Effective mass along ∇x from the ground state's density, in an oblique lattice with plane group p2

In the infinite continuum, H = −∇² + (∇²√ρ)/√ρ has ground state √ρ, where

ρ = 1 + 0.3 C₁ + 0.3 C₂
C₁ = cos y
C₂ = cos(x + y)

The coordinates are the phases of the reciprocal basis vectors, in which ∇² = ∂x² + 0.5∂x∂y + 1.25∂y². For small k along ∇x the lowest band is φ|k|². Bound φ = m/m*, which is also a mean-field condensate's superfluid fraction at this density.

Bounds are rounded outwards (lower ones down, upper ones up). Percentages come from the printed numbers.

For periodic u, the state √ρ exp(iκ(x + u)) has energy κ²J, where J = ⟨ρ|∇(x + u)|²⟩ is a mean over the cell. The best u is exact to order κ², so φ = min J. Term by term, 0.4 ≤ ρ ≤ 1.6, so φ ≥ 0.4. By Cauchy–Schwarz, any conserved current also gives a lower bound. A uniform one gives φ ≥ 1/⟨1/ρ⟩ ≥ 0.89. At fixed x, ρ averages to 1, so no u(x) improves on φ ≤ 1.

Any u has a residual r = ∇·ρ∇(x + u), and correcting it would lower J by exactly ⟨r (−∇·ρ∇)⁻¹ r⟩. Replacing ρ there by its extremes puts the minimum between J − R/0.4 and J − R/1.6, where R = ⟨r (−∇²)⁻¹ r⟩. These six waves are needed, with −∇²f = tf:

wave | t | mean square
f₁ = sin y | 1.25 | 1/2
f₂ = sin(x + y) | 2.75 | 1/2
f₃ = sin x | 1 | 1/2
f₄ = sin 2y | 5 | 1/2
f₅ = sin(x + 2y) | 7 | 1/2
f₆ = sin(2x + 2y) | 11 | 1/2

∇x·∇C₁ = −0.25 f₁ and ∇x·∇C₂ = −1.25 f₂. So u = 0 has r = −0.075 f₁ − 0.375 f₂ and R = 0.075²×(1/2)/1.25 + 0.375²×(1/2)/2.75 ≈ 0.02782, giving 0.930 ≤ φ ≤ 0.983. Next vary u in f₁ and f₂.

−∇·(C₁∇f₁) = (5/4) f₄
−∇·(C₂∇f₁) = (1/8) f₃ + (11/8) f₅
−∇·(C₁∇f₂) = (5/8) f₃ + (17/8) f₅
−∇·(C₂∇f₂) = (11/4) f₆

With coefficients c₁ and c₂, J = 1 + 0.075 c₁ + 0.375 c₂ + 0.625 c₁² + 1.375 c₂². Near its minimum, u = −0.06 f₁ − 0.14 f₂ has J ≈ 0.97220 and
r = 0.01 f₂ + 0.0285 f₃ + 0.0225 f₄ + 0.114 f₅ + 0.1155 f₆.
Then R ≈ 0.00201 (its largest parts being 46% from f₅, 30% from f₆ and 20% from f₃), so 0.9671 ≤ φ ≤ 0.9710. The best u has the symmetry of ∇x·∇ρ, and all such waves up to a cutoff give:

symmetrized waves in u | J ≤ | φ ≥ | φ ≤ | width/(1 − φ) | time
4 with t ≤ 2.75 | 0.9718 | 0.9678 | 0.9709 | 10% | 0.9 ms
9 with t ≤ 6.25 | 0.9718 | 0.9678 | 0.9708 | 10% | 0.6 ms
20 with t ≤ 13.75 | 0.97005 | 0.96979 | 0.96999 | 0.66% | 0.7 ms
44 with t ≤ 30.25 | 0.969930 | 0.969914 | 0.969926 | 0.040% | 1 ms
98 with t ≤ 68 | 0.96992224 | 0.96992204 | 0.96992219 | 0.00050% | 2 ms

So 1.03101053 ≤ m*/m ≤ 1.03101070. Second order in ρ − 1 gives 1 − 0.02782, which is provably too high, by about 7.5% of 1 − φ. Along ∇y, φ lies in [0.9192, 0.9193], so that direction is heavier.

Changing the modulation gives:

ρ | second order | certified φ
1 + 0.15 C₁ + 0.15 C₂ | 0.9930 | [0.9929, 0.9930]
1 + 0.3 C₂ | 0.9744 | [0.9738, 0.9739]
1 + 0.3 C₁ | 0.9978 | [0.9976, 0.9977]